The monomer–dimer gas on the star (3.12.12) lattice with two types of bond

The infinite star (3.12.12) lattice has sites A to F in each cell (r₁,r₂). With a bare letter meaning cell 0, the bonds of type 1 are the translates of A–B, A–C, B–C, D–E, D–F and E–F; those of type 2 are the translates of A–F(0,−1), B–E(−1,0) and C–D. Dimers cover bonds, no two sharing a site, with activity 2z on type 1 and z on type 2, where z = 1. Bound the pressure p = lim (ln Z)/N per site.

Bounds are rounded outwards (lower ones down, upper ones up). Gaps and percentages come from the printed numbers.

By Heilmann–Lieb the matching polynomial's roots are real, with squares x ≤ 4×4 = 16, as a path continues along bonds of total weight at most 4. So p is the mean of g(x) = ½ ln(1 + x), whose derivatives alternate in sign. By Godsil, ⟨xᵏ⟩ counts closed walks of length 2k on the tree of self-avoiding paths, each outward step weighted by its activity over z.

From any site, the paths of 1, 2, … steps weigh 5, 16, 36, 104, 272, and the closed walks of 2, 4, … steps 5, 5² + 2×2×3 + 4 = 41, 5³ + 2×5×16 + 2×2×3² + 4² + 36 = 373, then 3585 and 35685.
With two rings of 3 bonds per cell, of total weight 16, the mean first departs from that on the tree of all non-reversing paths at k = 3: 389 − 6×16/6 = 373.

For k = 0, 1, …, the moments mₖ = ⟨xᵏ⟩ begin 1, 5, 41, 373, 3585, 35685, 363817, 3773845. The means of (16 − x)xᵏ begin 11, 39, 283, 2383, 21675, 207143.

A Gauss, Radau or Lobatto rule replaces the spectrum by a few weighted nodes with the same moments up to order K, fixing none, one or both ends of x's range as nodes. The others are the roots of a polynomial that is orthogonal under the weight which vanishes at those ends. The rule integrates a Hermite interpolant of g, whose remainder has one sign, so rules with a node at 0 give lower bounds and the others upper bounds.
K = 1: Lobatto gives (11/16) g(0) + (5/16) g(16), so p ≥ 0.442.
   Gauss gives g(5), so p ≤ 0.896.
K = 2: Radau gives (16/41) g(0) + (25/41) g(41/5), so p ≥ 0.676.
   Radau gives (121/137) g(39/11) + (16/137) g(16) ≈ 0.66865 + 0.16544, so p ≤ 0.835.
K = 3: Lobatto gives (199/566) g(0) + 0.6147 g(283/39) + (23/682) g(16) ≈ 0 + 0.6488 + 0.0478, so p ≥ 0.696.
   Gauss, from the roots of 2x² − 21x + 23, gives 0.5312 g((21 − √257)/4) + 0.4688 g((21 + √257)/4) ≈ 0.2145 + 0.5457, so p ≤ 0.761.
K = 4: Radau, from the roots of 23x² − 329x + 982, gives (140/491) g(0) + 0.37684 g(4.244) + 0.33803 g(10.06) ≈ 0 + 0.312 + 0.406, so p ≥ 0.718.
   Radau, from the roots of 199x² − 1897x + 1606, gives 0.4817 g(0.9391) + 0.5057 g(8.594) + 0.01261 g(16) ≈ 0.1595 + 0.5717 + 0.0179, so p ≤ 0.750.
K = 5: Lobatto, from the roots of 1606x² − 21367x + 56917, gives 0.2715 g(0) + 0.3423 g(3.684) + 0.3824 g(9.621) + 0.003753 g(16) ≈ 0 + 0.264 + 0.452 + 0.005, so p ≥ 0.721.
   Gauss, from the roots of 35x³ − 583x² + 2359x − 947, gives 0.3786 g(0.4502) + 0.3544 g(5.745) + 0.2670 g(10.46) ≈ 0.0704 + 0.3382 + 0.3256, so p ≤ 0.735.
K = 6: Radau, from the roots of 947x³ − 18487x² + 102631x − 141443, gives 0.23348 g(0) + 0.22585 g(2.0651) + 0.31756 g(6.7642) + 0.22311 g(10.692) ≈ 0 + 0.1265 + 0.3254 + 0.2743, so p ≥ 0.7262.
   Radau, from the roots of 10303x³ − 163795x² + 619843x − 215631, gives 0.3630 g(0.3864) + 0.33625 g(5.3097) + 0.29962 g(10.202) + 0.001104 g(16) ≈ 0.0593 + 0.3097 + 0.3620 + 0.0016, so p ≤ 0.7326.

Gaps are relative to the last row's midpoint, p ≈ 0.729, and some odd K are skipped.
K | p ≥ | p ≤ | gap/p
6 | 0.7262 | 0.7326 | 0.88%
7 | 0.7271 | 0.7305 | 0.47%
8 | 0.7288 | 0.7302 | 0.19%
10 | 0.72938 | 0.72974 | 0.049%
12 | 0.729467 | 0.729566 | 0.014%
14 | 0.729486 | 0.729510 | 0.0033%
15 | 0.729489 | 0.729502 | 0.0018%
These rules and 15 exact moments took 0.2 s. The Mayer series begins 5/2 − 41/4 + 373/6 − 3585/8 ≈ −393.7, with growing terms. At K = 8, knowing only x ≤ 32 gives p ≤ 0.7304, and having no ceiling p ≤ 0.7305, which multiply the gap by 1.1 and 1.2.

The covered share of the sites is ρ = ⟨zx/(1 + zx)⟩. Its derivatives in x alternate too, and the rules without the top node are Padé approximants. These are the first few.
ρ ≤ 5z/(1 + 5z) ≤ 0.8334
ρ ≥ 25z/(5 + 41z) ≥ 0.5434
ρ ≤ (10z + 23z²)/(2 + 21z + 23z²) ≤ 0.7174
ρ ≥ (115z + 702z²)/(23 + 329z + 982z²) ≥ 0.6124
ρ ≤ (175z + 1480z² + 947z³)/(35 + 583z + 2359z² + 947z³) ≤ 0.6631
K = 15 gives 0.64636 ≤ ρ ≤ 0.64649. The Bethe approximation, which ignores rings, gives p ≈ 0.7496, and that lies 2.8% of p above the upper bound.